Adsorbed layer on the rectangular lattice, with V₁, V₂, V₃, V₅ and V₆

The infinite rectangular lattice consists of the integer points (x, y), with metric R² = x² + 2y². Each site has an occupation n = 0 or 1, and H = Σ V nᵢnⱼ, counting each pair once, with couplings labelled by symmetry class. The particles model adatoms on the hollow sites of an fcc(110) face, ignoring any lower symmetry of the substrate.

class | R² | example | pairs per site
1 | 1 | (0,0) to (1,0) | 1
2 | 2 | (0,0) to (0,1) | 1
3 | 3 | (0,0) to (1,1) | 2
5 | 6 | (0,0) to (2,1) | 2
6 | 8 | (0,0) to (0,2) | 1

Bound the least energy per site E₀ at each coverage θ from 0 to 1/2, for (V₁, V₂, V₃, V₅, V₆) = (20, 5, 10, 3, 4), (8, 2, 3, 2, −1), (3, 1, 2, 1, 1), (6, 1, 2, 1, −1), (6, 4, 3, 5, 6), (5, −1, 1, 1, 1), (20, −3, 7, 10, 1), (8, 3, 8, −5, 7) and (12, −1, 1, 1, 2).

With spatial averages θ = ⟨n⟩ and P = ⟨nᵢnⱼ⟩, the energy per site is E = V₁P₁ + V₂P₂ + 2V₃P₃ + 2V₅P₅ + V₆P₆. An inequality that holds in every state of a small cluster can be averaged over all the cluster's symmetry images. That makes it a linear constraint on these moments in any configuration, periodic or not. Below, a, b, c, … are the values on a cluster's sites, in order, and brackets give the classes of their pairs. Coexisting domains of two structures attain the chord between their points (θ, E). Kanamori's method proves a chord to be E₀ by writing E minus the chord as a sum of nonnegative terms.

For (20, 5, 10, 3, 4), E = 20P₁ + 5P₂ + 20P₃ + 6P₅ + 4P₆. A search of periodic cells suggests these structures, with moments (θ, P₁, P₂, P₃, P₅, P₆):
I: the empty lattice; (0, 0, 0, 0, 0, 0); E = 0
II: particles only where 2x + y ≡ 0 mod 4 (4-site cell); (1/4, 0, 0, 0, 0, 0); E = 0
III: particles only where 3x + y ≡ 0, 1 mod 6 (6-site cell); (1/3, 0, 1/6, 0, 1/6, 0); E = 11/6
IV: particles only where x ≡ 0 mod 2 (2-site cell); (1/2, 0, 1/2, 0, 1/2, 1/2); E = 15/2

Chord I–II is exact, as E = 20P₁ + 5P₂ + 20P₃ + 6P₅ + 4P₆ ≥ 0.
On the 4-site cluster a (0,−1), b (1,0), c (2,0), d (0,1) [bc in class 1; ab, bd in 3; ac, cd in 5; ad in 6], the integer N = a+b+c+d has ⟨N⟩ = 4θ and ⟨N²⟩ = 4θ + 2P₁ + 4P₃ + 4P₅ + 2P₆, so (N−1)(N−2) ≥ 0 gives L₁ = 1 − 4θ + P₁ + 2P₃ + 2P₅ + P₆ ≥ 0.
On the parallelogram a (−1,0), b (0,0), c (0,1), d (1,1) [ab, cd in 1; bc in 2; ac, bd in 3; ad in 5], N = a+b+c+d has ⟨N⟩ = 4θ and ⟨N²⟩ = 4θ + 4P₁ + 2P₂ + 4P₃ + 2P₅, so (N−1)(N−2) ≥ 0 gives L₂ = 1 − 4θ + 2P₁ + P₂ + 2P₃ + P₅ ≥ 0.
Chord II–III is exact, as E − (22θ − 11/2) = (1/2)L₁ + 5L₂ + (19/2)P₁ + 9P₃ + (7/2)P₆ ≥ 0.
On (0,0), (0,1), (0,2) [ab, bc in 2; ac in 6], (a−b+c)(a−b+c−1) ≥ 0 gives L₃ = θ − 2P₂ + P₆ ≥ 0.
On (0,0), (2,1), (0,2) [ab, bc in 5; ac in 6], (a−b+c)(a−b+c−1) ≥ 0 gives L₄ = θ − 2P₅ + P₆ ≥ 0.
Chord III–IV is exact, as E − (34θ − 19/2) = (19/2)L₂ + (9/4)L₃ + (7/4)L₄ + P₁ + P₃ ≥ 0.

So at chemical potential μ the ground state has θ = 1/4 for 0 < μ < 22 and θ = 1/3 for 22 < μ < 34. A linear program at fixed θ also bounds E₀, starting from the range that the one-site moment leaves each term alone (Fréchet's inequalities). The table gives its bound at the θ of II, III and IV as larger clusters are admitted, and the worst gap there, relative to the 25/4 by which IV beats a random arrangement with the same θ, which has E = 55/4.

θ | 1/4 | 1/3 | 1/2 | gap
each term alone (Fréchet) | 0 | 0 | 0 | 120%
plus L on ≤ 3 sites | 0 | 0 | 0 | 120%
plus L on ≤ 4 sites | 0 | 11/6 | 15/2 | 0

For (8, 2, 3, 2, −1), E = 8P₁ + 2P₂ + 6P₃ + 4P₅ − P₆. The candidates are:
I: θ = 0, E = 0
V: particles only at (0,0), with periods (2,0), (0,2) (4-site cell); (1/4, 0, 0, 0, 0, 1/4); E = −1/4
VI: particles only where x ≡ 0 mod 3 (3-site cell); (1/3, 0, 1/3, 0, 0, 1/3); E = 1/3
VII: particles only where x + y ≡ 0 mod 2 (2-site cell); (1/2, 0, 0, 1/2, 0, 1/2); E = 5/2

On (0,0), (0,2) [in class 6], L₅ = ⟨b(1−a)⟩ = θ − P₆ ≥ 0.
Chord I–V is exact, as E + θ = L₅ + 8P₁ + 2P₂ + 6P₃ + 4P₅ ≥ 0.
Chord V–VI is exact, as E − (7θ − 2) = 2L₂ + L₅ + 4P₁ + 2P₃ + 2P₅ ≥ 0.
On (0,0), (1,0), (2,1) [ab in 1; bc in 3; ac in 5], (a+b+c−1)(a+b+c−2) ≥ 0 gives L₆ = 1 − 3θ + P₁ + P₃ + P₅ ≥ 0.
Chord VI–VII is exact, as E − (13θ − 4) = 2L₂ + L₅ + 2L₆ + 2P₁ ≥ 0.
So θ = 1/4 for −1 < μ < 7 and θ = 1/3 for 7 < μ < 13. At θ = 1/2 the linear program's bound, with Fréchet's inequalities always kept, drops from 5/2 to 3/2 without L₂ and 2 without L₆. No other single L matters there.

For (3, 1, 2, 1, 1), E = 3P₁ + P₂ + 4P₃ + 2P₅ + P₆. The candidates are:
I: θ = 0, E = 0
II: θ = 1/4, E = 0
III: θ = 1/3, E = 1/2
VIII: particles only where 2x + y ≡ 0, 1 mod 4 (4-site cell); (1/2, 0, 1/4, 1/4, 1/4, 0); E = 7/4

Chord I–II is exact, as E = 3P₁ + P₂ + 4P₃ + 2P₅ + P₆ ≥ 0.
Chord II–III is exact, as E − (6θ − 3/2) = (1/2)L₁ + L₂ + (1/2)P₁ + P₃ + (1/2)P₆ ≥ 0.
On (0,0), (1,1), (0,2) [ab, bc in 3; ac in 6], (a+b+c−1)(a+b+c−2) ≥ 0 gives L₇ = 1 − 3θ + 2P₃ + P₆ ≥ 0.
Chord III–VIII is exact, as E − ((15/2)θ − 2) = (1/3)L₁ + (4/3)L₂ + (1/6)L₃ + (1/3)L₇ + (1/6)P₆ ≥ 0.
So θ = 1/4 for 0 < μ < 6 and θ = 1/3 for 6 < μ < 15/2. At θ = 1/2 the linear program's bound drops from 7/4 to 3/2 without L₂ and 5/3 without L₇. No other single L matters there.

For (6, 1, 2, 1, −1), E = 6P₁ + P₂ + 4P₃ + 2P₅ − P₆. The candidates are:
I: θ = 0, E = 0
V: θ = 1/4, E = −1/4
VI: θ = 1/3, E = 0
IV: θ = 1/2, E = 1

Chord I–V is exact, as E + θ = L₅ + 6P₁ + P₂ + 4P₃ + 2P₅ ≥ 0.
Chord V–VI is exact, as E − (3θ − 1) = L₂ + L₅ + 4P₁ + 2P₃ + P₅ ≥ 0.
Chord VI–IV is exact, as E − (6θ − 2) = L₂ + L₅ + L₆ + 3P₁ + P₃ ≥ 0.
So θ = 1/4 for −1 < μ < 3 and θ = 1/3 for 3 < μ < 6. At θ = 1/2 the linear program's bound drops from 1 to 1/2 without L₂. No other single L matters there.

For (6, 4, 3, 5, 6), E = 6P₁ + 4P₂ + 6P₃ + 10P₅ + 6P₆. The candidates are:
I: θ = 0, E = 0
II: θ = 1/4, E = 0
IX: particles only where 3x + 2y ≡ 0, 1 mod 6 (6-site cell); (1/3, 0, 0, 1/6, 0, 0); E = 1
VIII: θ = 1/2, E = 5

Chord I–II is exact, as E = 6P₁ + 4P₂ + 6P₃ + 10P₅ + 6P₆ ≥ 0.
Chord II–IX is exact, as E − (12θ − 3) = 3L₁ + 3P₁ + 4P₂ + 4P₅ + 3P₆ ≥ 0.
On the sites of L₄, (a+b+c−1)(a+b+c−2) ≥ 0 gives L₈ = 1 − 3θ + 2P₅ + P₆ ≥ 0.
On the sites of L₃, (a+b+c−1)(a+b+c−2) ≥ 0 gives L₉ = 1 − 3θ + 2P₂ + P₆ ≥ 0.
Chord IX–VIII is exact, as E − (24θ − 7) = 2L₁ + L₂ + (5/2)L₈ + (3/2)L₉ + 2P₁ ≥ 0.
So θ = 1/4 for 0 < μ < 12 and θ = 1/3 for 12 < μ < 24. At θ = 1/2 the linear program's bound drops from 5 to 4 without L₈ and 19/4 without L₉. No other single L matters there.

For (5, −1, 1, 1, 1), E = 5P₁ − P₂ + 2P₃ + 2P₅ + P₆. The candidates are:
I: θ = 0, E = 0
X: particles only where 3x − y ≡ 0, 1 mod 9 (9-site cell); (2/9, 0, 1/9, 0, 0, 0); E = −1/9
VI: θ = 1/3, E = 0
VIII: θ = 1/2, E = 3/4

Chord I–X is exact, as E + (1/2)θ = (1/2)L₃ + 5P₁ + 2P₃ + 2P₅ + (1/2)P₆ ≥ 0.
On a (0,0), b (1,0), c (2,0), d (0,1), e (1,1), f (2,1), g (0,2), add these lines, whose means follow the arrows:
  d − (a + b + c + e + f) → −4θ
  ab + bc + de + ef → 4P₁
  be + cf − ad − 2dg → −P₂
  ae + bd + bf + ce → 4P₃
  2(af + fg) + cd → 5P₅
  2ag → 2P₆
  ac − df → 0, in a further class 4, with R² = 4
Over 2⁷ states the least sum is −1, so L₁₀ = 1 − 4θ + 4P₁ − P₂ + 4P₃ + 5P₅ + 2P₆ ≥ 0.
Chord X–VI is exact, as E − (θ − 1/3) = (1/3)L₃ + (1/3)L₁₀ + (11/3)P₁ + (2/3)P₃ + (1/3)P₅ ≥ 0.
Chord VI–VIII is exact, as E − ((9/2)θ − 3/2) = (1/2)L₁ + (1/2)L₃ + L₆ + (7/2)P₁ ≥ 0.
So θ = 2/9 for −1/2 < μ < 1 and θ = 1/3 for 1 < μ < 9/2. At θ = 1/2 the linear program's bound drops from 3/4 to 1/2 without L₃ and 1/2 without L₆. No other single L matters there.

For (20, −3, 7, 10, 1), E = 20P₁ − 3P₂ + 14P₃ + 20P₅ + P₆. The candidates are:
I: θ = 0, E = 0
VI: θ = 1/3, E = −2/3
VII: θ = 1/2, E = 15/2

Chord I–VI is exact, as E + 2θ = (3/2)L₃ + (1/2)L₅ + 20P₁ + 14P₃ + 20P₅ ≥ 0.
On (0,0), (1,0), (0,1) [ab in 1; ac in 2; bc in 3], (a+b−c)(a+b−c−1) ≥ 0 gives L₁₁ = θ + P₁ − P₂ − P₃ ≥ 0.
On a (0,0), b (1,0), c (−1,1), d (2,1), e (3,1), f (0,2), g (1,2), add:
  −(a + f) − 2(c + d + e) − 3(b + g) → −14θ
  2de + ab + fg → 4P₁
  ac + bd + cf + dg → 4P₃
  2(bc + be + cg + eg) + ad + df → 10P₅
  2bg → 2P₆
Over 2⁷ states the least sum is −4, so L₁₂ = 2 − 7θ + 2P₁ + 2P₃ + 5P₅ + P₆ ≥ 0.
Chord VI–VII is exact, as E − (49θ − 17) = 15L₆ + 3L₁₁ + L₁₂ ≥ 0.
So θ = 1/3 for −2 < μ < 49.

For (8, 3, 8, −5, 7), E = 8P₁ + 3P₂ + 16P₃ − 10P₅ + 7P₆. The candidates are:
I: θ = 0, E = 0
XI: particles only where 2x − y ≡ 0 mod 5 (5-site cell); (1/5, 0, 0, 0, 1/10, 0); E = −1
III: θ = 1/3, E = −7/6
IV: θ = 1/2, E = 0

Chord I–XI is exact, as E + 5θ = 5L₄ + 8P₁ + 3P₂ + 16P₃ + 2P₆ ≥ 0.
On a (0,−1), b (0,0), c (2,0), d (0,1) [ab, bd in 2; bc in 4; ac, cd in 5; ad in 6], N = a+b−c+d has ⟨N⟩ = 2θ and ⟨N²⟩ = 4θ + 4P₂ − 4P₅ + 2P₆ − 2P₄, so N(N−1) ≥ 0 gives θ + 2P₂ − 2P₅ + P₆ − P₄ ≥ 0. On a (0,−1), b (−1,0), c (0,0), d (1,0), e (0,1) [bc, cd in 1; ac, ce in 2; ab, ad, be, de in 3; bd in 4; ae in 6], N = a+b+c+d+e has ⟨N⟩ = 5θ and ⟨N²⟩ = 5θ + 4P₁ + 4P₂ + 8P₃ + 2P₆ + 2P₄, so (N−1)(N−2) ≥ 0 gives 1 − 5θ + 2P₁ + 2P₂ + 4P₃ + P₆ + P₄ ≥ 0. Adding these two cancels P₄ and leaves L₁₃ = 1 − 4θ + 2P₁ + 4P₂ + 4P₃ − 2P₅ + 2P₆ ≥ 0.
Chord XI–III is exact, as E − (−(5/4)θ − 3/4) = (17/4)L₄ + (3/4)L₁₃ + (13/2)P₁ + 13P₃ + (5/4)P₆ ≥ 0.
Chord III–IV is exact, as E − (7θ − 7/2) = 3L₂ + (13/2)L₄ + (1/2)L₇ + 2P₁ + 9P₃ ≥ 0.
So θ = 1/5 for −5 < μ < −5/4 and θ = 1/3 for −5/4 < μ < 7. At θ = 1/2 the linear program's bound drops from 0 to −3/4 without L₂ and −1/2 without L₄. No other single L matters there.

For (12, −1, 1, 1, 2), E = 12P₁ − P₂ + 2P₃ + 2P₅ + 2P₆. The candidates are:
I: θ = 0, E = 0
X: θ = 2/9, E = −1/9
XII: particles only where 2x − y ≡ 0, 1 mod 7 (7-site cell); (2/7, 0, 1/7, 1/14, 0, 0); E = 0
VIII: θ = 1/2, E = 3/4

Chord I–X is exact, as E + (1/2)θ = (1/2)L₃ + 12P₁ + 2P₃ + 2P₅ + (3/2)P₆ ≥ 0.
On a (0,0), b (1,0), c (2,0), d (0,1), e (1,1), f (2,1), g (0,2), k (2,2), add:
  −(a + b + c + e) → −4θ
  ab + bc + de + ef → 4P₁
  be − (dg + fk) → −P₂
  ae + bd + bf + ce → 4P₃
  af + cd + dk + fg → 4P₅
  ag + ck → 2P₆
  ac − df → 0, in class 4
Over 2⁸ states the least sum is −1, so L₁₄ = 1 − 4θ + 4P₁ − P₂ + 4P₃ + 4P₅ + 2P₆ ≥ 0.
Chord X–XII is exact, as E − ((7/4)θ − 1/2) = (1/4)L₃ + (1/2)L₁₄ + 10P₁ + (3/4)P₆ ≥ 0.
Chord XII–VIII is exact, as E − ((7/2)θ − 1) = L₁ + (1/2)L₃ + 11P₁ + (1/2)P₆ ≥ 0.
So θ = 2/9 for −1/2 < μ < 7/4 and θ = 2/7 for 7/4 < μ < 7/2.

The searches whose results were kept took 0.4 s, with candidate clusters and inequalities already listed.